The bottom of a frustrated band on an infinite decorated chain of four sites per cell

The operator cᵢ† puts a particle on site i. H is the sum of h over all shifts of the site numbers by multiples of 4. Enclose the lowest one-particle energy E₀ for
  (a) h = (c₁†c₃ + c₂†c₃ + c₂†c₄ + c₂†c₆ + c₂†c₇ − c₃†c₄ + c₃†c₅ − 2c₄†c₆ + h.c.) + c₁†c₁ + c₄†c₄
  (b) h = (−2c₁†c₃ − c₂†c₃ − 2c₂†c₄ + c₂†c₆ − 2c₂†c₇ + c₃†c₄ − c₃†c₅ + c₄†c₆ + h.c.) + c₂†c₂ − c₃†c₃
  (c) h = (c₁†c₃ + c₂†c₃ − c₂†c₄ − c₂†c₆ − 2c₂†c₇ − 2c₃†c₄ − c₃†c₅ − 2c₄†c₆ + h.c.) + c₃†c₃ + c₄†c₄
  (d) h = (c₁†c₃ − c₂†c₃ + c₂†c₄ − c₂†c₆ + c₂†c₇ − c₃†c₄ − c₃†c₅ + c₄†c₆ + h.c.) + c₃†c₃ + c₄†c₄

Bounds are rounded outwards (lower ones down, upper ones up). Percentages come from the rounded numbers as printed.

(a) For amplitudes that gain a phase z = exp(ik) per cell, H becomes
  [1, 0, 1 + z⁻¹, 0]
  [0, z + z⁻¹, 1 + z, 1 − 2z⁻¹]
  [1 + z, 1 + z⁻¹, 0, −1]
  [0, 1 − 2z, −1, 1]
Making every hopping negative can only lower E₀, as replacing ψ by |ψ| shows. The least ratio Hψ/ψ of any positive ψ is then a lower bound (Barta). With all hoppings negative and z = 1, (1, 5, 3, 3) goes to (−5, −25, −15, −15), so E₀ ≥ −5.

With the true signs, and x = cos k in [−1, 1], the leading minors of H + 4 are
  5
  10x + 20 ≥ 10, least at x = −1
  −4x² + 18x + 62 ≥ 40, least at x = −1
  12x² + 172x + 170 ≥ 10, least at x = −1
The last is never negative and the others are positive, so by Sylvester's criterion E₀ ≥ −4. But det(H + 3.9) = 11.6x² + 159.878x + 144.8921 is −3.3859 at x = −1, so a level lies below −3.9.

Hence −4 ≤ E₀ ≤ −3.9, a gap of 2.3% of the upper bound's depth below the spectrum's mean (at 1/2). Numerically (uncertified) E₀ ≈ −3.9265, so the lower bound has 74% of the slack.

(b) Now H(z) is
  [0, 0, −2 − z⁻¹, 0]
  [0, 1 + z + z⁻¹, −1 − 2z, −2 + z⁻¹]
  [−2 − z, −1 − 2z⁻¹, −1, 1]
  [0, −2 + z, 1, 0]
With all hoppings negative and z = 1, (3, 6, 6, 4) goes to (−18, −36, −37, −24), so E₀ ≥ −37/6 ≥ −6.17.

With the true signs, the leading minors of H + 4.4 are
  4.4
  8.8x + 23.76 ≥ 14.96, least at x = −1
  −8x² − 19.28x + 31.784 ≥ 4.504, least at x = 1
  −86.4x² − 7.392x + 101.4896 ≥ 7.6976, least at x = 1
So E₀ ≥ −4.4. But det(H + 4.3) = −84.8x² − 12.126x + 82.6501 is −14.2759 at x = 1, so a level lies below −4.3.

Hence −4.4 ≤ E₀ ≤ −4.3, a gap of 2.3% of the upper bound's depth below the spectrum's mean (at 0). Numerically E₀ ≈ −4.3662, so the upper bound has 66% of the slack.

(c) Now H(z) is
  [0, 0, 1 − z⁻¹, 0]
  [0, −z − z⁻¹, 1 − 2z, −1 − 2z⁻¹]
  [1 − z, 1 − 2z⁻¹, 1, −2]
  [0, −1 − 2z, −2, 1]
With all hoppings negative and z = 1, (2, 9, 6, 6) goes to (−12, −54, −37, −33), so E₀ ≥ −37/6 ≥ −6.17.

With the true signs, the leading minors of H + 4.6 are
  4.6
  −9.2x + 21.16 ≥ 11.96, least at x = 1
  −4x² − 19.92x + 86.296 ≥ 62.376, least at x = 1
  −177.6x² − 179.792x + 371.8176 ≥ 14.4256, least at x = 1
So E₀ ≥ −4.6. But det(H + 4.5) = −174x² − 166.75x + 334.5625 is −6.1875 at x = 1, so a level lies below −4.5.

Hence −4.6 ≤ E₀ ≤ −4.5, a gap of 2.0% of the upper bound's depth below the spectrum's mean (at 1/2). Numerically E₀ ≈ −4.5311, so the lower bound has 69% of the slack.

(d) Now H(z) is
  [0, 0, 1 − z⁻¹, 0]
  [0, −z − z⁻¹, −1 + z, 1 + z⁻¹]
  [1 − z, −1 + z⁻¹, 1, −1]
  [0, 1 + z, −1, 1]
With all hoppings negative and z = 1, (3, 8, 5, 4) goes to (−10, −34, −21, −17), so E₀ ≥ −17/4 = −4.25.

With the true signs, the leading minors of H + 3.1 are
  3.1
  −6.2x + 9.61 ≥ 3.41, least at x = 1
  −4x² − 9.02x + 27.001 ≥ 13.981, least at x = 1
  −32.8x² − 56.202x + 92.0741 ≥ 3.0721, least at x = 1
So E₀ ≥ −3.1. But det(H + 3) = −32x² − 50x + 79 is −3 at x = 1, so a level lies below −3.

Hence −3.1 ≤ E₀ ≤ −3, a gap of 2.9% of the upper bound's depth below the spectrum's mean (at 1/2). Numerically E₀ ≈ −3.0514, so the upper bound has 51% of the slack.